Lattice gas on the spinel cation lattice, with a hard core, V₄, ε_A and ε_B

The infinite spinel cation lattice has sites (1,1,−3), (3,−1,−1) of type A and (0,0,0), (2,2,0), (2,0,2), (0,2,2) of type B, repeated with periods (4,4,0), (4,0,4) and (0,4,4), with metric R² = x² + y² + z². Each site has an occupation n = 0 or 1, and H = Σ V nᵢnⱼ, counting each pair once, with couplings labelled by symmetry class. No two particles may form a pair of class 1, 2 or 3. A particle also costs ε_A on type A and ε_B on type B.

class | R² | example | pairs per site
1 | 8 | (0,0,0) to (2,2,0), B–B | 2
2 | 11 | (−3,1,1) to (0,0,0), A–B | 4
3 | 12 | (−1,3,−1) to (−3,1,1), A–A | 2/3
4 | 24 | (0,0,0) to (4,−2,2), B–B | 4

Bound the least energy per site E₀ at each density θ from 0 to close packing, for (V₄, ε_A, ε_B) = (1, 1, 0) and (6, 0, 5).

With spatial averages θ = ⟨n⟩ and P = ⟨nᵢnⱼ⟩, the energy per site is E = 4V₄P₄ + (1/3)ε_A θ_A + (2/3)ε_B θ_B. An inequality that holds in every state of a small cluster can be averaged over all the cluster's symmetry images. That makes it a linear constraint on these moments in any configuration, periodic or not. Below, a, b, c, … are the values on a cluster's sites, in order, and brackets give the classes of their pairs. Coexisting domains of two structures attain the chord between their points (θ, E). Kanamori's method proves a chord to be E₀ by writing E minus the chord as a sum of nonnegative terms. Overall θ = (θ_A + 2θ_B)/3.

For (1, 1, 0), E = (1/3)θ_A + 4P₄. A search of periodic cells suggests these structures, with moments (θ_A, θ_B, P₄):
I: the empty lattice; (0, 0, 0); θ = 0, E = 0
II: particles only where x − y − z ≡ 4 mod 8 (6-site cell, space group R-3m); (0, 1/4, 0); θ = 1/6, E = 0
III: particles only at (3,7,−1), (−2,−2,0), (−2,6,0), (5,1,1), (0,−6,2), (−6,0,2), (0,2,2), with periods (4,0,4), (−4,4,8), (4,12,−8) (36-site cell, space group P-1); (1/6, 5/24, 1/12); θ = 7/36, E = 7/18

Chord I–II is exact, as E = (1/3)θ_A + 4P₄ ≥ 0.
On the 5-site cluster a (−2,−2,0), b (0,0,0), c (−3,1,1), d (0,2,2), e (−1,−1,3) [types BBABA; ab, ac, ae, bc, bd, be, cd, ce, de excluded; ad in class 4], the integer N = a+b+c+d+e has ⟨N⟩ = 2θ_A + 3θ_B and ⟨N²⟩ = 2θ_A + 3θ_B + 2P₄, so (N−1)(N−2) ≥ 0 gives L₁ = 1 − 2θ_A − 3θ_B + P₄ ≥ 0.
On a cluster of 26 sites, optimized weights (not listed), checked on all 2,579 allowed states, give L₂ = 3 − 5θ_A − 12θ_B + 5P₄ ≥ 0.
Chord II–III is not proved: E − (14θ − 67/27) = (16/27)L₁ + (17/27)L₂ + (7/27)P₄ ≥ 0 falls 4/27 short, at moments (1/3, 1/9, 0) for which no structure was found.
On the 22-site cluster a (1,1,−3), b (0,−2,−2), c (−2,0,−2), d (4,2,−2), e (2,4,−2), f (3,−1,−1), g (−1,3,−1), k (−2,−2,0), l (0,0,0), m (2,2,0), o (4,4,0), p (1,−3,1), r (−3,1,1), s (5,1,1), t (1,5,1), u (4,−2,2), v (2,0,2), w (0,2,2), β (−2,4,2), γ (−1,−1,3), ζ (3,3,3), η (1,1,5) [types ABBBBAABBBBAAAABBBBAAA], add these lines, whose means follow the arrows:
  −2(a + f + g + p + r + s + t) − 3(γ + ζ) → −20θ_A
  −3(b + c + d + e + k + o) − 4(v + w) − 7(l + m) → −40θ_B
  2(lη + mη) − (bγ + cγ + dζ + eζ) → 0, in a further class 5, with R² = 27
  2(lζ + mγ) − 2(uη + βη) → 0, in a further class 5′, with R² = 27
  4γζ + 2(ps + rt) − (ap + ar + as + at + pr + st) − 2fg → 0, in a further class 6, with R² = 32
Over 1,105 allowed states the least sum is −12, so L₃ = 3 − 5θ_A − 10θ_B ≥ 0.
Also 1/5 − θ = (1/15)L₃, so close packing lies between 7/36 and 1/5.

A linear program at fixed θ also bounds E₀, starting from the range that the one-site moments leave each term alone (Fréchet's inequalities). The table gives its bound at the θ of II and III as larger clusters are admitted, and the worst gap there, relative to |E| = 7/18 of III.

θ | 1/6 | 7/36 | gap
each term alone (Fréchet) | 0 | 0 | 100%
plus L on ≤ 5 sites | 0 | 0 | 100%
plus L on ≤ 22 sites | 0 | 0 | 100%
plus L on ≤ 26 sites | 0 | 1/4 | 36%

For (6, 0, 5), E = (10/3)θ_B + 24P₄. The candidates are:
I: θ = 0, E = 0
IV: particles only where x ≡ 1 mod 4 (6-site cell, space group F-43m); (1/2, 0, 0); θ = 1/6, E = 0
III: θ = 7/36, E = 97/36

Chord I–IV is exact, as E = (10/3)θ_B + 24P₄ ≥ 0.
Chord IV–III is not proved: E − (97θ − 475/27) = (244/27)L₁ + (77/27)L₂ + (19/27)P₄ ≥ 0 falls 77/54 short, at moments (1/3, 1/9, 0) for which no structure was found.
At θ = 7/36 the linear program's bound, with Fréchet's inequalities always kept, drops from 163/126 to 0 without L₁ and 5/9 without L₂. No other single L matters there.

The searches whose results were kept took 0.9 s, with candidate clusters and inequalities already listed.